Exactly solvable pieces for the spin-1 Heisenberg model on the stacked Cairo pentagonal lattice, J = (1, 1, 1/2, 1)

Spins 1 sit on the infinite stacked Cairo pentagonal lattice (identical layers directly above each other). Its 3D cell has six sites (A1, A2, B1 to B4), and B2(0,−1,0) is B2 shifted by (0,−1,0) cells. Each cell's 16 bonds form four symmetry classes:
class 1, J₁ = 1: A1–B1, A1–B2(0,−1,0), A1–B3, A1–B4, A2–B1(1,0,0), A2–B2, A2–B3, A2–B4(1,1,0) (in a layer, making sheets)
class 2, J₂ = 1: B1–B2, B3–B4(1,0,0) (in a layer, making dimers)
class 3, J₃ = 1/2: A1–A1(0,0,1), A2–A2(0,0,1) (between layers, making chains)
class 4, J₄ = 1: B1–B1(0,0,1), B2–B2(0,0,1), B3–B3(0,0,1), B4–B4(0,0,1) (between layers, making chains)
H = Σ J Sᵢ·Sⱼ counts each bond once, with ħ = 1. Bound the ground-state energy per site, e.

Decimal bounds are rounded outwards (lower ones down, upper ones up). Gaps and percentages come from the printed numbers.

Let cₖ be the mean of ⟨S·S⟩ over class k. The classes have 4/3, 1/3, 1/3 and 2/3 bonds per site, so e = (4/3)c₁ + (1/3)c₂ + (1/6)c₃ + (2/3)c₄. An operator inequality on a small piece, averaged over its symmetry copies, constrains c₁, c₂, c₃ and c₄ in any state. Minimizing e under such constraints gives a lower bound. A piece's sites are numbered as listed, and a sum of spins shares its letter with its quantum number.

Single bonds allow −2 ≤ c₁, c₂, c₃, c₄ ≤ 1, so e ≥ −5, with the optimum c = (−2, −2, −2, −2).

Stars.
(a) On the four-arm star {A1, B1, B3, B4, B2(0,−1,0)}, K = S₂+S₃+S₄+S₅ and T = S₁+K give S₁·K = (1/2)T(T+1) − (1/2)K(K+1) − 1, with minimum −5 at (K, T) = (4, 3) (next −4 at (3, 2), then −3 at (2, 1)). Its four bonds of class 1 give 4c₁ ≥ −5, which the last optimum's −8 violates.
(b) On the five-arm star {B1, A1, B2, A2(−1,0,0), B1(0,0,1), B1(0,0,−1)}, K = S₂+…+S₆ and T = S₁+K give S₁·K = (1/2)T(T+1) − (1/2)K(K+1) − 1, with minimum −6 at (K, T) = (5, 4) (next −5 at (4, 3), then −4 at (3, 2)). Its bonds 1–2, 1–4 (class 1), 1–3 (class 2) and 1–5, 1–6 (class 4) give 2c₁ + c₂ + 2c₄ ≥ −6, which the last optimum's −10 violates.
(c) On the six-arm star {A1, B1, B3, B4, A1(0,0,1), A1(0,0,−1), B2(0,−1,0)}, K = S₂+…+S₇ and T = S₁+K give S₁·K = (1/2)T(T+1) − (1/2)K(K+1) − 1, with minimum −7 at (K, T) = (6, 5) (next −6 at (5, 4), then −5 at (4, 3)). Its bonds 1–2, 1–3, 1–4, 1–7 (class 1) and 1–5, 1–6 (class 3) give 4c₁ + 2c₃ ≥ −7, which the last optimum's −12 violates.
By (a), (b) and (c), e = (1/12)(4c₁) + (1/3)(2c₁ + c₂ + 2c₄) + (1/12)(4c₁ + 2c₃) ≥ −5/12 − 2 − 7/12 = −3, now at c = (−5/4, −3/2, −1, −1).

Complete multipartite pieces.
(d) On the square {A1, B1(0,0,1), B1, A1(0,0,1)} (opposite corners first), K = S₁+S₂, L = S₃+S₄ and T = K+L give K·L = (1/2)T(T+1) − (1/2)L(L+1) − (1/2)K(K+1), with minimum −6 at (K, L, T) = (2, 2, 0) (next −5 at (2, 2, 1)). Its bonds 1–3, 2–4 (class 1), 1–4 (class 3) and 2–3 (class 4) give 2c₁ + c₃ + c₄ ≥ −6, which the last optimum's −9/2 satisfies.
They gain nothing, as c = (−5/4, −3/2, −1, −1) still satisfies both inequalities kept for these pieces. The other is 2c₂ + 2c₄ ≥ −6, from equal weights on the square {B1, B2(0,0,1), B2, B1(0,0,1)} (opposite corners first).

Trial states give upper bounds.
Point the spins in a plane, with A1 at 0°, A2 at 90°, B1 at 135°, B2 at 315°, B3 at 225°, B4 at 225°, and turn them by 180°, 180° and 180° per cell along the three axes. Then c₁ = cos 135°, c₂ = cos 180°, c₃ = cos 180° and c₄ = cos 180°, so e ≤ −2.1094.
Put B1, B2, B3 and B4 down and A1 and A2 up, reversing with each step along the third axis. Then 8 of 8, 0 of 2, 2 of 2 and 4 of 4 bonds are antiparallel, so c = (−1, 1, −1, −1) and e ≤ −11/6 < −1.8333.
On each antiparallel bond of class 1 or 4, with i up and j down, now apply exp(−2iθ SˣᵢSʸⱼ), and write s = sin θ, u = cos θ. These gates commute, and a partner of spin S shortens a site's mean spin by u^(2S). Summing 2S over a site's partners gives m = 8. With g = uᵐ⁻¹, a gated bond's ⟨S·S⟩ is multiplied by gᵢgⱼ + s(gᵢ + gⱼ), and any other's by u^(2S) for each partner that its ends don't share:
  c₁ = −u¹⁴ − 2su⁷
  c₂ = u¹⁶
  c₃ = −u¹⁶
  c₄ = −u¹⁴ − 2su⁷
At s = 0.14, c ≈ (−1.13187, 0.85354, −0.85354, −1.13187) and e ≤ −2.1214.

Each row keeps the pieces above it, except in the last column. Gaps run from the exact fractions above to the −2.1214 of the gated state, relative to its magnitude.
pieces added | inequalities kept for these pieces (the strongest for each left side) | e ≥ | gap | e ≥ from these and single bonds
single bonds | 8 | −5.0000 | 136% | −5.0000
stars | 18 | −3.0000 | 41% | −3.0000
complete multipartite pieces | 2 | −3.0000 | 41% | −4.3334
The last column also rests on:
  for complete multipartite pieces, e = c₁ + (1/6)c₄ + (1/6)(2c₁ + c₃ + c₄) + (1/6)(2c₂ + 2c₄) ≥ −2 − 1/3 − 1 − 1 = −13/3
Of the inequalities kept in all rows together, 15 aren't printed above, as no bound in the table needs them.

So −3.0000 ≤ e ≤ −2.1214. The gated state leaves slack 0.4725 in (a), 2.3261 in (b) and 0.7654 in (c). Multiplied by 1/12, 1/3 and 1/12, that is 4%, 88% and 7% of the gap of 0.8786 (99% in all, owing to rounding). With e ≤ −2.1214, single bonds and the lettered inequalities force −1.250 ≤ c₁ ≤ 0.159; c₄ ≤ 0.568.

Varying J₃ alone also uses:
  2c₁ + 2c₃ ≥ −5, from equal weights on the four-arm star {A1, B1, B3, A1(0,0,1), A1(0,0,−1)}
The bound is then a broken line:
J₃ | optimal c | e ≥
0 to 1 | (−5/4, −3/2, −1, −1) | −17/6 − (1/3)J₃
1 to 2 | (−1, −2, −3/2, −1) | −8/3 − (1/2)J₃